Heisenberg network of six spins with a mode that stretches one bond and shortens another

With Pauli matrices X, Y, Z, and no cut-off on the quanta, whose energy is the unit,
H = h + a†a + gV(a + a†), g = 0.4,
h = X₁X₂ + Y₁Y₂ + Z₁Z₂ + X₁X₅ + Y₁Y₅ + Z₁Z₅ + X₁X₆ + Y₁Y₆ + Z₁Z₆ + X₂X₃ + Y₂Y₃ + Z₂Z₃ + X₂X₅ + Y₂Y₅ + Z₂Z₅ + X₂X₆ + Y₂Y₆ + Z₂Z₆ + X₃X₄ + Y₃Y₄ + Z₃Z₄ + X₃X₅ + Y₃Y₅ + Z₃Z₅ + X₃X₆ + Y₃Y₆ + Z₃Z₆ + X₄X₅ + Y₄Y₅ + Z₄Z₅ + X₄X₆ + Y₄Y₆ + Z₄Z₆ + X₅X₆ + Y₅Y₆ + Z₅Z₆,
V = X₁X₅ + Y₁Y₅ + Z₁Z₅ − X₃X₄ − Y₃Y₄ − Z₃Z₄.
Enclose the lowest energy E.

Bounds are rounded outwards (lower ones down, upper ones up). Gaps come from the printed numbers.

h has the lowest level −10.828. With |A|² = A†A, dropping |a + gV|² leaves h − 0.16V² ≥ −12.413, where
V² = 6 − 2(X₁X₅ + Y₁Y₅ + Z₁Z₅ + X₃X₄ + Y₃Y₄ + Z₃Z₄) − 2(X₁X₃X₄X₅ + X₁Y₃Y₄X₅ + X₁Z₃Z₄X₅ + Y₁X₃X₄Y₅ + Y₁Y₃Y₄Y₅ + Y₁Z₃Z₄Y₅ + Z₁X₃X₄Z₅ + Z₁Y₃Y₄Z₅ + Z₁Z₃Z₄Z₅).
The bound ignores the commutators
C = [h, V] = −2i(X₁Y₃Z₅ − X₁Z₃Y₅ − Y₁X₃Z₅ + Y₁Z₃X₅ + Z₁X₃Y₅ − Z₁Y₃X₅ + X₁Y₄Z₅ − X₁Z₄Y₅ − Y₁X₄Z₅ + Y₁Z₄X₅ + Z₁X₄Y₅ − Z₁Y₄X₅ − X₂Y₃Z₄ + X₂Z₃Y₄ + Y₂X₃Z₄ − Y₂Z₃X₄ − Z₂X₃Y₄ + Z₂Y₃X₄),
D = [V, C] = 8(X₁X₃ + Y₁Y₃ + Z₁Z₃ + X₁X₄ + Y₁Y₄ + Z₁Z₄ − X₂X₃ − Y₂Y₃ − Z₂Z₃ + X₂X₄ + Y₂Y₄ + Z₂Z₄ − X₃X₅ − Y₃Y₅ − Z₃Z₅ − X₄X₅ − Y₄Y₅ − Z₄Z₅),
C†C = 72 − 8(X₁X₃ + Y₁Y₃ + Z₁Z₃ + X₁X₄ + Y₁Y₄ + Z₁Z₄ + X₂X₃ + Y₂Y₃ + Z₂Z₃ + X₂X₄ + Y₂Y₄ + Z₂Z₄ − X₃X₄ − Y₃Y₄ − Z₃Z₄ + X₃X₅ + Y₃Y₅ + Z₃Z₅ + X₄X₅ + Y₄Y₅ + Z₄Z₅) − 16(X₁X₅ + Y₁Y₅ + Z₁Z₅) + 8(X₁X₂Y₃Y₅ + X₁X₂Z₃Z₅ − X₁Y₂X₃Y₅ − X₁Z₂X₃Z₅ − Y₁X₂Y₃X₅ + Y₁Y₂X₃X₅ + Y₁Y₂Z₃Z₅ − Y₁Z₂Y₃Z₅ − Z₁X₂Z₃X₅ − Z₁Y₂Z₃Y₅ + Z₁Z₂X₃X₅ + Z₁Z₂Y₃Y₅ − X₁X₂Y₄Y₅ − X₁X₂Z₄Z₅ + X₁Y₂X₄Y₅ + X₁Z₂X₄Z₅ + Y₁X₂Y₄X₅ − Y₁Y₂X₄X₅ − Y₁Y₂Z₄Z₅ + Y₁Z₂Y₄Z₅ + Z₁X₂Z₄X₅ + Z₁Y₂Z₄Y₅ − Z₁Z₂X₄X₅ − Z₁Z₂Y₄Y₅ − X₁X₃Y₄Y₅ − X₁X₃Z₄Z₅ − X₁Y₃X₄Y₅ − X₁Z₃X₄Z₅ − Y₁X₃Y₄X₅ − Y₁Y₃X₄X₅ − Y₁Y₃Z₄Z₅ − Y₁Z₃Y₄Z₅ − Z₁X₃Z₄X₅ − Z₁Y₃Z₄Y₅ − Z₁Z₃X₄X₅ − Z₁Z₃Y₄Y₅) − 16(X₁X₃X₄X₅ + Y₁Y₃Y₄Y₅ + Z₁Z₃Z₄Z₅).

Eigenstates have ⟨[H, Va]⟩ = ⟨(C − V)a − gV²⟩ = 0. Adding cg times this and its adjoint turns the square into |a + g(1 − c)V − gcC|², and leaves h − g²[(1 + c²)V² − c(1 − c)D + c²C†C]. Its lowest level, a lower bound on E for any c, is at least −12.157 at c = 0.05, −12.027 at 0.1, −12.006 at 0.15, −12.182 at 0.2 and −12.735 at 0.25 (near the best of eleven values tried, 20 ms in all). For c = 0.15 the operator is
h − 0.1636V² + 0.0204D − 0.0036C†C.

The adiabatic bound works with the coordinate q = (a + a†)/2 instead. The zero-point energy of an oscillator of frequency κ gives a†a ≥ (1 − κ²)q² − (1 − κ)/2, and what is left can be minimized at each q. The lowest level of h + 0.8qV is concave in q, so it lies above its chords, and its slope is at most 3.28 in size. At q = −2, −1.75, …, 2 it is at least −15.678, −14.901, −14.13, −13.366, −12.614, −11.885, −11.216, −10.786, −10.829, −11.103, −11.477, −11.922, −12.426, −12.979, −13.572, −14.199, −14.853. With κ = 0.1 the worst piece is −9.504 + 3.084q + 0.99q² − 0.45, at q ≈ −1.558, so E ≥ −12.356. A finer and wider grid gives −12.355 at κ = 0.1, and a coherent state at q = −1.5625 gives E ≤ −11.880.

Ritz gives −11.210 with 1 quantum, −11.400 with 2, −11.729 with 4 and −11.8941 with 8. From below, E ≥ x if every 64×64 pivot Fₙ = h + n − x − (n + 1)g²VFₙ₊₁⁻¹V is positive, where a completed square shows Fₙ ≥ n/2 for large n. With that and Ritz at 25 quanta, E is in [−11.8980660, −11.8980659] (0.1 s). Relative to the shift from h's level (≈ 1.07) the gaps are 48% (square), 10% (commutator) and 43% (adiabatic).

uncertified means | h | V² | D | C†C
lowest level at c = 0 | −10.46 | 12.23 | 41.09 | 75.38
at c = 0.15 | −9.73 | 15.00 | 15.90 | 39.45
Ritz state, with ⟨a†a⟩ ≈ 2.3 | −9.55 | 15.30 | 11.77 | 47.38

As g varies, with the lower bounds on the left:
g | square | commutator (c) | adiabatic (κ) | E | coherent state
0.1 | −10.905 | −10.872 (0.15) | −10.956 (0.85) | [−10.856, −10.855] | −10.839
0.2 | −11.150 | −11.013 (0.15) | −11.139 (0.65) | [−10.948, −10.947] | −10.887
0.3 | −11.623 | −11.307 (0.15) | −11.414 (0.35) | [−11.149, −11.148] | −11.035
0.4 | −12.413 | −12.006 (0.15) | −12.355 (0.1) | [−11.899, −11.898] | −11.880
0.6 | −15.192 | −14.991 (0.05) | −15.437 (0.05) | [−14.953, −14.952] | −14.946
0.8 | −19.496 | −19.383 (0.03) | −19.860 (0) | [−19.362, −19.361] | −19.356